Entropy of the five-colouring problem on the medial trellis lattice

The infinite medial trellis lattice has sites A to E in each cell (x,y). The bonds are A–B, A–B(1,0), A–D(1,−1), A–E(0,−1), B–C, B–C(−1,0), C–D, C–E, D–E, D–E(−1,0) and their translates, where a bare letter means cell 0. Each site has one of the colours a, b, c, d, e, and δᵢⱼ is 1 for equal colours and 0 otherwise. The Boltzmann weight has a factor (1 − δᵢⱼ) for each bond. Z sums these weights on a box of N sites with free boundaries. Bound p = lim (ln Z)/N, the entropy per site.

Bounds are rounded outwards (lower ones down, upper ones up). Gaps and percentages come from the printed numbers.

Give the states a, b, c, d, e independent probabilities (1/2, 0, 1/2, 0, 0) on A and C; (0, 1/3, 0, 1/3, 1/3) on B; (0, 0, 0, 0, 1) on D; (0, 1/2, 0, 1/2, 0) on E, which breaks no exclusion. No state has an entropy above p, so p ≥ 0.6356.

Order the sites by y, then x, then letter, and write the weight as a product of one factor W per site, which depends on that site and on a few earlier ones, its shield. Summing over the last site turns its W into a number R(shield), and so on backwards, so each site multiplies Z by between min R and max R. Moving a positive factor from some sites in one W to their translates in another leaves p unchanged, and can make R more even. Each site is numbered 0, and its shield 1, 2, … is the first k of its list, but always includes those before the semicolon, with which it interacts.
A: D(1,−1), E(0,−1); A(−1,0), C(−1,0), D(2,−1), E(1,−1), E(−1,0), D(3,−1)
B: A, C(−1,0), A(−1,0); E(−1,0), D(2,−1), E(1,−1), D(3,−1), E(2,−1)
C: B; E(−1,0), A, D(2,−1), E(1,−1), D(3,−1), E(2,−1), D(−1,0)
D: C, E(−1,0); D(−1,0), E(−2,0), A, D(2,−1), E(1,−1), D(−2,0)
E: D, C; A, E(−1,0), D(2,−1), E(1,−1), D(3,−1), E(2,−1)
Shield states are listed up to permuting the colours. States that break an exclusion within the shield cannot occur, and are left out.

With nothing moved, only the sites that interact with site 0 matter.
A: With the exclusion already obeyed on 1–2, W = (1 − δ₀₁)(1 − δ₀₂), and R = 3 always.
B: W = (1 − δ₀₁)(1 − δ₀₂)(1 − δ₀₃), so R(aaa) = 4, R(aab) = R(aba) = R(abb) = 3, R(abc) = 2.
C: W = (1 − δ₀₁), and R = 4 always.
D: W = (1 − δ₀₁)(1 − δ₀₂), so R(aa) = 4, R(ab) = 3.
E: With the exclusion already obeyed on 1–2, W = (1 − δ₀₁)(1 − δ₀₂), and R = 3 always.
Hence 3 × 2 × 4 × 3 × 3 ≤ e^(5p) ≤ 3 × 4 × 4 × 4 × 3, and 1.075 ≤ p ≤ 1.272.

At k = 2, move factors from 1,2 of D to 0,2 of C.
A: With the exclusion already obeyed on 1–2, W = (1 − δ₀₁)(1 − δ₀₂), and R = 3 always.
B: W = (1 − δ₀₁)(1 − δ₀₂)(1 − δ₀₃), so R(aaa) = 4, R(aab) = R(aba) = R(abb) = 3, R(abc) = 2.
C: W = (1 − δ₀₁) · (4/3)^δ₀₂, so R(aa) = 4, R(ab) = 4/3 + 3 = 13/3.
D: W = (1 − δ₀₁)(1 − δ₀₂) · (3/4)^δ₁₂, and R = 4×3/4 = 3 always.
E: With the exclusion already obeyed on 1–2, W = (1 − δ₀₁)(1 − δ₀₂), and R = 3 always.
Hence 3 × 2 × 4 × 3 × 3 ≤ e^(5p) ≤ 3 × 4 × 13/3 × 3 × 3, and 1.075 ≤ p ≤ 1.230.

At k = 3, move factors from 2,3 of B to 0,3 of C and 1,2 of D to 0,2 of C.
A: With the exclusion already obeyed on 1–2, W = (1 − δ₀₁)(1 − δ₀₂), and R = 3 always.
B: W = (1 − δ₀₁)(1 − δ₀₂)(1 − δ₀₃) · (3/4)^δ₂₃, so R(aaa) = R(aab) = R(aba) = 4×3/4 = 3, R(abb) = 3×3/4 = 9/4, R(abc) = 2.
C: With the exclusion already obeyed on 1–3, W = (1 − δ₀₁) · (4/3)^(δ₀₂ + δ₀₃), so R(aab) = 4/3 + 3 = 13/3, R(abb) = 16/9 + 3 = 43/9, R(abc) = 2×4/3 + 2 = 14/3.
D: With the exclusion already obeyed on 2–3, W = (1 − δ₀₁)(1 − δ₀₂) · (3/4)^δ₁₂, and R = 4×3/4 = 3 always.
E: With the exclusion already obeyed on 1–2, W = (1 − δ₀₁)(1 − δ₀₂), and R = 3 always.
Hence 3 × 2 × 13/3 × 3 × 3 ≤ e^(5p) ≤ 3 × 3 × 43/9 × 3 × 3, and 1.091 ≤ p ≤ 1.192.

At k = 5, move factors from 1,4 of A to 4,0 of C; 2,4 of A to 5,0 of C; 1,2 of B to 0,4 of A; 1,3 of B to 0,3 of A; 2,3 of B to 0,3 of C; 1,2 of C to 0,4 of B and 1,2 of D to 0,2 of C.
A: With the exclusion already obeyed on 1–2, W = (1 − δ₀₁)(1 − δ₀₂) · (11/10)^(δ₁₄ + δ₂₄) · (5/4)^(δ₀₃ + δ₀₄). The 37 sums run from R(abaca) = 5/4 + 2 = 13/4 to R(abcaa) = 11/8 + 2×11/10 = 143/40.
B: With the exclusion already obeyed on 2–4, W = (1 − δ₀₁)(1 − δ₀₂)(1 − δ₀₃) · (4/5)^(δ₁₂ + δ₁₃ + δ₂₃) · (12/13)^δ₀₄. The 37 sums run from R(abcda) = 0.923 + 1 = 1.923 to R(aabba) = 3×0.800 = 2.400.
C: With the exclusion already obeyed on 1–3 and 4–5, W = (1 − δ₀₁) · (10/11)^(δ₀₄ + δ₀₅) · (5/4)^δ₀₃ · (13/12)^δ₁₂ · (4/3)^δ₀₂. The 27 sums run from R(abcbc) = 40/33 + 25/22 + 2 = 287/66 to R(abbac) = 5/3 + 10/11 + 2 = 151/33.
D: With the exclusion already obeyed on 2–3 and 3–4, W = (1 − δ₀₁)(1 − δ₀₂) · (3/4)^δ₁₂, and R = 4×3/4 = 3 always.
E: With the exclusion already obeyed on 1–2 and 1–4, W = (1 − δ₀₁)(1 − δ₀₂), and R = 3 always.
Hence, rounding outwards, 13/4 × 1.923 × 287/66 × 3 × 3 ≤ e^(5p) ≤ 143/40 × 2.400 × 151/33 × 3 × 3, and 1.099 ≤ p ≤ 1.174.

Next, arbitrary moved factors are optimized for each side separately, the lower one by a local search. The upper bound is then the Markov entropy decomposition, which replaces the entropy per site by that of a site given its shield. Gaps are relative to Δ ≈ 1.14, the midpoint of the best bounds.
k | shield states | p ≥ | p ≤ | gap/Δ | time
1 | 10 | 1.075 | 1.272 | 17% | 0.2 s
2 | 11 | 1.075 | 1.230 | 14% | 0.2 s
3 | 17 | 1.098 | 1.192 | 8.2% | 0.3 s
4 | 44 | 1.106 | 1.161 | 4.8% | 0.5 s
5 | 155 | 1.122 | 1.154 | 2.8% | 3 s
6 | 511 | 1.132 | 1.147 | 1.3% | 0.3 s
7 | 1,891 | 1.1357 | 1.1417 | 0.53% | 2 s
8 | 6,612 | 1.1364 | 1.1410 | 0.40% | 14 s

The Bethe approximation, 1.1632, lies 1.9% of Δ above the best upper bound. At k = 6, the upper bound is 1.272 with nothing moved, no better with one-site factors, 1.160 with pairs, 1.148 with triples and 1.147 with four-site factors, as with all factors.